Blume–Emery–Griffiths model on the hyperkagome lattice, with J₁, J₂, K₁, h and D

The infinite hyperkagome lattice has sites (1,−1,−1), (2,0,−1), (−1,1,−1), (1,0,0), (0,1,0), (−1,2,0), (−1,−1,1), (0,0,1), (2,2,1), (0,−1,2), (2,1,2), (1,2,2), repeated with periods (4,0,0), (0,4,0) and (0,0,4), with metric R² = x² + y² + z². Each site has a spin S = 0 or ±1, and H = Σ J SᵢSⱼ + Σ K Sᵢ²Sⱼ² + Σ D Sᵢ² − Σ h Sᵢ, counting each pair once, with couplings labelled by symmetry class.

class | R² | example | pairs per site
1 | 2 | (1,0,0) to (0,1,0) | 2
2 | 6 | (2,0,−1) to (0,1,0) | 2

Bound the ground-state energy per site, E₀, for (J₁, J₂, K₁, h, D) = (3, −1, −1, 7, −1), (−6, 1, −2, 3, 4), (4, 3, 3, 24, 1) and (3, −1, 2, 5, 2).

With spatial averages M = ⟨S⟩, Q = ⟨S²⟩, C = ⟨SᵢSⱼ⟩ and X = ⟨Sᵢ²Sⱼ²⟩, the energy per site is E = 2J₁C₁ + 2J₂C₂ + 2K₁X₁ − hM + DQ. An inequality that holds in every state of a small cluster can be averaged over all the cluster's symmetry images. That makes it a linear constraint on these moments in any configuration, periodic or not. Below, a, b, c, … are the values on a cluster's sites, in order, and brackets give the classes of their pairs. Each step adds a constraint that the last optimum violates, and minimizes E again. The steps were picked from a wider search, with the final certificate known.

For (3, −1, −1, 7, −1), E = −7M − Q + 6C₁ − 2C₂ − 2X₁. Term by term, E ≥ −18 at the moments (M, Q, C₁, C₂, X₁) = (1, 1, −1, 1, 1).
On the pair a (1,0,0), b (0,1,0) [in class 1], the integer N = a+b has ⟨N⟩ = 2M and ⟨N²⟩ = 2Q + 2C₁, so N(N−1) ≥ 0 gives L₁ = −M + Q + C₁ ≥ 0. It was −1 at the last optimum; now linear programming gives E ≥ −12 at (1, 1, 0, 1, 1).
On the sites of L₁, (a+b−1)(a+b−2) ≥ 0 gives L₂ = 1 − 3M + Q + C₁ ≥ 0. It was −1; now E ≥ −23/2 at (1/2, 1, −1/2, 1, 1).
On the sites of L₁, −a − b + a² + b² + ab − a²b² ≥ 0 in all 3² states, so L₃ = −2M + 2Q + C₁ − X₁ ≥ 0. It was −1/2; now E ≥ −11 at (0, 1, −1, 1, 1).
On the equilateral triangle a (1,0,0), b (0,1,0), c (0,0,1) [all pairs in class 1], (a+b+c)(a+b+c−1) ≥ 0 gives L₄ = −M + Q + 2C₁ ≥ 0. It was −1; now E ≥ −48/5 at (3/5, 1, −1/5, 1, 3/5).
On the sites of L₁, −a² − b² + a²b² ≥ −1 in all 3² states, so L₅ = 1 − 2Q + X₁ ≥ 0. It was −2/5; now E ≥ −28/3 at (1/3, 1, −1/3, 1, 1).
The certificate is E + 28/3 = (8/3)L₃ + (5/3)L₄ + (2/3)L₅ + (20/3)(1 − Q) + 2(1 − C₂), in which no term is negative. From above, a search of periodic cells suggests S = −1 where 2x + z ≡ 0, 3 mod 4; otherwise S = +1 (12-site cell). Per cell SᵢSⱼ sums to −8 over 24 and 24 over 24 pairs, which matches the optimum, so E₀ = −28/3.
Relative to the ordering energy (a uniformly random configuration’s energy minus this one’s), −14/9 + 28/3 = 70/9, the gap went 111%, 34%, 28%, 21%, 3.4%, 0, and dropping one constraint reopens it to 14% (L₃), 21% (L₄) or 3.4% (L₅). For general couplings the multipliers are (2h − 2J₁)/3 on L₃, (4J₁ − h)/3 on L₄, (6K₁ + 2h − 2J₁)/3 on L₅, (4J₁ − 12K₁ − h − 3D)/3 on (1 − Q) and −2J₂ on (1 − C₂). Varying h alone, the proof holds for 6 ≤ h ≤ 12. Above 12 the structure is beaten by S = +1 everywhere, with moments (1, 1, 1, 1, 1).

For (−6, 1, −2, 3, 4), E = −3M + 4Q − 12C₁ + 2C₂ − 4X₁. With L₁ to L₅, E ≥ −18 at (0, 0, 1, −1, 1).
On (2,0,−1), (0,1,0) [in class 2], (a+b)(a+b−1) ≥ 0 gives L₆ = −M + Q + C₂ ≥ 0. It was −1; now E ≥ −16 at (0, 0, 1, 0, 1).
On the sites of L₁, (b−a)(b−a−1) ≥ 0 gives L₇ = Q − C₁ ≥ 0. It was −1; now E ≥ −15 at (1, 1, 1, 0, 1).
On the sites of L₆, (a+b−1)(a+b−2) ≥ 0 gives L₈ = 1 − 3M + Q + C₂ ≥ 0. It was −1; now E ≥ −29/2 at (1/2, 1, 1, −1/2, 1).
On the sites of L₆, −a − b + ab ≥ −1 in all 3² states, so L₉ = 1 − 2M + C₂ ≥ 0. It was −1/2; now E ≥ −14 at (0, 1, 1, −1, 1).
On (2,0,−1), (1,0,0), (0,1,0) [ab, bc in class 1; ac in 2], (a−b+c)(a−b+c−1) ≥ 0 gives L₁₀ = −M + 3Q − 4C₁ + 2C₂ ≥ 0. It was −3; now E ≥ −13 at (1, 1, 1, 1, 1).
The certificate is E + 13 = (4/3)L₁₀ + (5/3)(1 − M) + (20/3)(1 − C₁) + (2/3)(1 − C₂) + 4(1 − X₁). Take S = +1 everywhere. Per cell SᵢSⱼ sums to 24 over 24 and 24 over 24 pairs, which matches the optimum, so E₀ = −13.
Relative to the ordering energy, 8/9 + 13 = 125/9, the gap went 36%, 22%, 14%, 11%, 7.2%, 0, and dropping one constraint reopens it to 7.2% (L₁₀). As Q = 1 + (1/3)L₁₀ − (1/3)(1 − M) − (4/3)(1 − C₁) + (2/3)(1 − C₂), and Q ≤ 1 always, any configuration within ε of E₀ has 1 − (1/5)ε ≤ Q ≤ 1.

For (4, 3, 3, 24, 1), E = −24M + Q + 8C₁ + 6C₂ + 6X₁. With L₁ to L₁₀, E ≥ −23/2 at (1/2, 1/2, 0, 0, 0).
On the sites of L₁₀, (a+b+c−1)(a+b+c−2) ≥ 0 gives L₁₁ = 2 − 9M + 3Q + 4C₁ + 2C₂ ≥ 0. It was −1; now E ≥ −19/2 at (11/18, 1/2, 1/3, 1/3, 0).
On (1,0,0), (a)(a−1) ≥ 0 gives L₁₂ = −M + Q ≥ 0. It was −1/9, but (1/2, 1/2, 1/4, 0, 0) still reaches −19/2.
On the sites of L₄, −a² − b² − c² + a²b² + a²c² + b²c² ≥ −1 in all 3³ states, so L₁₃ = 1 − 3Q + 3X₁ ≥ 0. It was −1/2; now E ≥ −26/3 at (2/3, 2/3, 1/3, 1/3, 1/3).
The certificate is E + 26/3 = (2/3)L₂ + (7/3)L₉ + (11/6)L₁₁ + (5/6)L₁₂ + 2L₁₃. Take S = 0 at (2,0,−1), (3,1,−1), (2,−2,1), (0,0,1), (3,3,1), (1,−2,2), (2,1,2), (0,3,2), (1,0,4), (0,1,4); otherwise S = +1, with periods (4,0,0), (0,4,4), (0,4,−4) (24-site cell). Per cell SᵢSⱼ sums to 12 over 48 and 12 over 48 pairs, and the moments are (7/12, 7/12, 1/4, 1/4, 1/4), so −26/3 ≤ E₀ ≤ −101/12. The gap, (2/3)·(1/12) + (7/3)·(1/12) = 1/4, comes from L₂ = 1/12 and L₉ = 1/12. The search did not close it.
Relative to the ordering energy, 10/3 + 101/12 = 47/4, the gap went 26%, 9.2%, 9.2%, 2.1%, and dropping one constraint widens it to 9.9% (L₁₁) or 9.2% (L₁₃). Dropping just L₂, L₉ or L₁₂ costs nothing. The simpler choice of S = 0 where 2x + z ≡ 0, 3 mod 4; otherwise S = +1 (12-site cell) has moments (2/3, 2/3, 1/3, 2/3, 1/3), so the certificate's nonzero terms are L₉ = 1/3 and L₁₁ = 2/3, and it lies (7/3)·(1/3) + (11/6)·(2/3) = 2 above the lower bound.

For (3, −1, 2, 5, 2), E = −5M + 2Q + 6C₁ − 2C₂ + 4X₁. With L₁ to L₁₃, E ≥ −3 at (1/3, 1/3, 0, 1, 0).
On the sites of L₆, (a−b)(a−b−1) ≥ 0 gives L₁₄ = Q − C₂ ≥ 0. It was −2/3; now E ≥ −5/3 at (1/3, 1/3, 0, 1/3, 0).
The certificate is E + 5/3 = L₃ + (5/2)L₄ + (1/2)L₁₂ + (5/3)L₁₃ + 2L₁₄. Take S = +1 where 2x + z ≡ 0, 3 mod 4; otherwise S = 0 (12-site cell). Per cell SᵢSⱼ sums to 0 over 24 and 8 over 24 pairs, which matches the optimum, so E₀ = −5/3.
Relative to the ordering energy, 28/9 + 5/3 = 43/9, the gap went 28%, 0, and dropping one constraint reopens it to 3.5% (L₃), 28% (L₄), 17% (L₁₃) or 28% (L₁₄). Dropping just L₁₂ costs nothing. For general couplings the multipliers are h − 2J₂ − 2K₁ − D on L₃, (2J₁ + 2J₂ + 2K₁ − h + D)/2 on L₄, (6J₂ + 6K₁ + 3D − 2J₁ − h)/2 on L₁₂, (h − 2J₂ − D)/3 on L₁₃ and −2J₂ on L₁₄. Varying D alone, the proof holds for 5/3 ≤ D ≤ 3.

The searches whose results were kept took 1 s.